Bosons in a Landau level at ν = 1 with V₀ repulsion: bounds in the thermodynamic limit

Bosons are restricted to a Landau level of the infinite plane, at filling ν = 1. Pairs of relative angular momentum m have the energy V₀ = 1, and the others none. The magnetic length is 1. Bound e, the least energy per particle of a translation-invariant state.

Bounds are rounded outwards (lower ones down, upper ones up). Gaps come from the printed numbers.

Uncorrelated bosons have e₀ = 2ν Σ V_m = 2. A condensate with one vortex per cell has e = ν Σ_G u(G) over the reciprocal lattice, with u = Σ V_m L_m(G²) exp(−G²/2) = exp(−G²/2). Averaged over translations, these bound e from above. Each u is taken at the unrounded G, and r collects the further shells and the rounding.
Triangular, G ≈ 0, 2.69, 4.67, 5.39: 1·[1 + 6·0.0266 + 6·1.88×10⁻⁵ + 6·4.99×10⁻⁷ + r] ≤ 1.160, with r ≈ −0.0001.
Square, G ≈ 0, 2.51, 3.54, 5.01: 1·[1 + 4·0.0432 + 4·0.00187 + 4·3.49×10⁻⁶ + r] ≤ 1.181, with r ≈ 5×10⁻⁵.

The pair projector on m has the Fourier transform 4π L_m(q²) exp(−q²/2), with Laguerre's L_m. A positive-definite interaction costs at least its Hartree energy less its self-energy, which for that projector is ν − (−1)^m per particle. Pairs with odd m don't occur, so their energies can be changed freely, and the others can be lowered. So use any pair energies w_m with w_m ≤ V_m for even m and P(x) = Σ w_m L_m(x) ≥ 0 for x = q² ≥ 0. Then e ≥ 2 Σ_odd w_m.
With w₀, …, w₃ = 1, 0.178, 0, −0.023, Σ w_m L_m(x) = 1.155 − 0.109 x − 0.069 x²/2! + 0.023 x³/3!. An exact root count shows P ≥ 0, with a local minimum of 0.012 at q ≈ 2.70. So e ≥ 0·1 + 2·0.155 ≥ 0.310.
With w₀, …, w₅ = 1, 0.218, 0, −0.035, −0.021, −0.008, Σ w_m L_m(x) = 1.154 + 0.011 x − 0.311 x²/2! + 0.199 x³/3! − 0.061 x⁴/4! + 0.008 x⁵/5!. An exact root count shows P ≥ 0, with local minima of 0.00040 at q ≈ 2.56 and 0.037 at q ≈ 3.67. So e ≥ 0·0.979 + 2·0.175 ≥ 0.350.

The table gives the best such bound, with w_m to six places, as more m are used, so its rows are separate certificates that can beat the more coarsely rounded working above. It also describes the dual optimum (uncertified): the rings where P = 0, which carry all its structure factor, and its pairs per particle in each channel, which would be 2 without correlations.
m ≤ | e ≥ | gap | first rings, q | pairs, m = 0, 2, … | time
1 | 0.000 | 138% | – | – | 80 ms
3 | 0.313 | 101% | 2.71 | 0.31, 4.21 | 0.1 s
5 | 0.350 | 96% | 2.56, 3.73 | 0.35, 3.75, 0 | 0.2 s
7 | 0.350 | 96% | 2.56, 3.74 | 0.35, 3.75, 0, 0 | 0.3 s
9 | 0.354 | 96% | 2.53, 3.58 | 0.35, 3.72, 0, 1.63 | 0.2 s
13 | 0.357 | 96% | 2.50, 3.35, 4.17 | 0.36, 3.69, 0, 2.15 | 0.3 s
21 | 0.358 | 95% | 2.50, 3.30, 3.98 | 0.36, 3.69, 0, 2.19 | 0.3 s
33 | 0.358 | 95% | 2.50, 3.27, 3.82 | 0.36, 3.69, 0, 2.20 | 1 s
So 0.358 ≤ e ≤ 1.160, with the lower bound from the row m ≤ 21, whose own certificate isn't printed. Gaps are shares of e₀ − 1.160 = 0.84, and include the trial state's error.

Other fillings, with m ≤ 21:
ν | e ≥ | e ≤ | best state tried
2/3 | 0.000 | 0.774 | triangular
3/2 | 0.936 | 1.740 | triangular
3 | 2.672 | 3.479 | triangular
6 | 6.150 | 6.958 | triangular
20 | 22.383 | 23.192 | triangular